Exact dimer ground states of a spin-(1, 1, ½, ½, 1) chain with two dimers and a lone spin per cell

Each cell n ∈ ℤ has spins aₙ, bₙ, cₙ, dₙ and fₙ of lengths 1, 1, ½, ½ and 1 (ħ = 1), in that order. With Tₙ = aₙ + bₙ and Uₙ = cₙ + dₙ,

H = D + λV, D = Σₙ [0.5 Tₙ² + 0.5 Uₙ²], V = Σₙ [cₙ·Tₙ + bₙ·Uₙ + fₙ·Uₙ + 2 aₙ₊₁·Uₙ].

Singlets on these dimers have energy 0. Bracket the range −λ₋ ≤ λ ≤ λ₊ in which no state is lower.

Bounds are rounded outwards (lower ones down, upper ones up), but values after ≈ are rounded to the nearest. Percentages come from the printed bounds.

If C is a spin, or a sum of spins, outside a dimer of total spin T, and has length at most ℓ, then −r T²/2 ≤ C·T ≤ ℓ T²/2, with r = 1 for ℓ = ½ and ℓ + 1 otherwise, the triplet being the worst case. H ≥ 0 as long as each dimer's term in D pays for its terms in λV.

For λ > 0, the terms of V, grouped by dimer, obey cₙ·Tₙ ≥ −Tₙ²/2 and (bₙ + fₙ + aₙ₊₁)·Uₙ + aₙ₊₁·Uₙ ≥ −(4 + 2) Uₙ²/2, so λ₊ ≥ 1/6. H is also the sum of the translates of

0.5 T₂² + (5/12) U₁² + (1/12) U₂² + λ[c₂·T₂ + b₂·U₂ + f₁·U₁ + 2 a₂·U₁],

which on c₁…d₂ first turns negative at |λ| = 0.2612 for total spin 0, 0.2504 for 1, 0.3134 for 2 and 0.8559 for 3 (and no sooner for any other), so λ₊ ≥ 0.25.

Any state with ⟨λV⟩ < 0 wins once |λ| > ⟨D⟩/|⟨V⟩|. Trial states that gained little or nothing are left out. As a product state that repeats every two cells, couple c₁ + b₂ (spin 3/2) with a₂ to total spin ½, pointing down, so that ⟨c₁·a₂⟩ = −5/6, ⟨a₂·b₂⟩ = −5/3, ⟨cᶻ₁⟩ = −5/18, ⟨bᶻ₂⟩ = −5/9 and ⟨aᶻ₂⟩ = 1/3; likewise c₂ + b₃ with a₃, pointing up; couple f₁ with d₁ to total spin ½, pointing up, so that ⟨d₁·f₁⟩ = −1, ⟨fᶻ₁⟩ = 2/3 and ⟨dᶻ₁⟩ = −1/6; likewise f₂ with d₂, pointing down. Per cell this has ⟨D⟩ = 61/54 and ⟨V⟩ = −265/81, so λ₊ ≤ 183/530 ≈ 0.3453. The best state of a finite run, with singlets and unpolarized lone spins elsewhere, gives λ₊ ≤ 0.3092 on c₁…b₂ (total spin 0), 0.2858 on a₁…b₂ (0) and 0.2847 on a₁…d₂ (0). Matrix-product states of bond dimension χ give λ₊ ≤ 1.3736/4.9367 ≤ 0.2783 (χ = 4), 1.3165/4.8270 ≤ 0.2728 (χ = 8), 1.2990/4.7893 ≤ 0.2713 (χ = 16) and 1.2997/4.7966 ≤ 0.271 (χ = 32). Sharing each term among its copies in a cluster, equally or optimally, gives these lower bounds on λ₊:

best cluster tried of each length | equal shares | optimized | short of 0.271 by | time
a₁…a₂ | 0.205 | 0.205 | 24% | 0.04 s
c₁…d₂ | 0.176 | 0.250 | 7.7% | 0.06 s
b₁…d₂ | 0.161 | 0.2599 | 4.1% | 0.1 s
a₁…d₂ | 0.151 | 0.2620 | 3.3% | 1 s

So 0.262 ≤ λ₊ ≤ 0.271. The lower bound comes from the row a₁…d₂, and the upper from the state with χ = 32, by separate certificates that are not printed.

For λ < 0, the terms of −V, grouped by dimer, obey −cₙ·Tₙ ≥ −(1/2) Tₙ²/2 and −(bₙ + fₙ + aₙ₊₁)·Uₙ − aₙ₊₁·Uₙ ≥ −(3 + 1) Uₙ²/2, so λ₋ ≥ 1/4. H is also the sum of the translates of

0.5 T₂² + (5/12) U₁² + (1/12) U₂² + λ[c₂·T₂ + b₂·U₂ + f₁·U₁ + 2 a₂·U₁],

which on c₁…d₂ first turns negative at |λ| = 0.4312 for total spin 0, 0.3583 for 1, 0.3715 for 2 and 0.4224 for 3 (and no sooner for any other), so λ₋ ≥ 0.358.

As a product state that repeats every two cells, couple c₁ + a₂ (spin 3/2) with b₂ to total spin ½, pointing down, so that ⟨c₁·b₂⟩ = −5/6, ⟨a₂·b₂⟩ = −5/3, ⟨cᶻ₁⟩ = −5/18, ⟨aᶻ₂⟩ = −5/9 and ⟨bᶻ₂⟩ = 1/3; likewise c₂ + a₃ with b₃, pointing up; point d₂, f₂ up and d₁, f₁ down. Per cell this has ⟨D⟩ = 11/9 and ⟨V⟩ = 205/81, so λ₋ ≤ 99/205 ≈ 0.4829. Finite runs give λ₋ ≤ 0.4581 on c₁…b₂ (total spin 2), 0.4080 on a₁…b₂ (2) and 0.4057 on a₁…d₂ (2). Matrix-product states give λ₋ ≤ 1.3362/3.5752 ≤ 0.3738 (χ = 4), 1.2638/3.4269 ≤ 0.3688 (χ = 8) and 1.2564/3.4141 ≤ 0.3681 (χ = 16). The shares printed above for c₁…d₂ are rounded, so its optimized bound below is higher. Clusters give these lower bounds on λ₋:

best cluster tried of each length | equal shares | optimized | short of 0.3681 by | time
a₁…a₂ | 0.306 | 0.306 | 17% | 0.04 s
c₁…d₂ | 0.262 | 0.3584 | 2.6% | 0.06 s
b₁…d₂ | 0.218 | 0.3587 | 2.6% | 0.2 s
a₁…d₂ | 0.220 | 0.3599 | 2.2% | 2 s

So 0.3599 ≤ λ₋ ≤ 0.3681. The lower bound comes from the row a₁…d₂, and the upper from the state with χ = 16, by separate certificates that are not printed.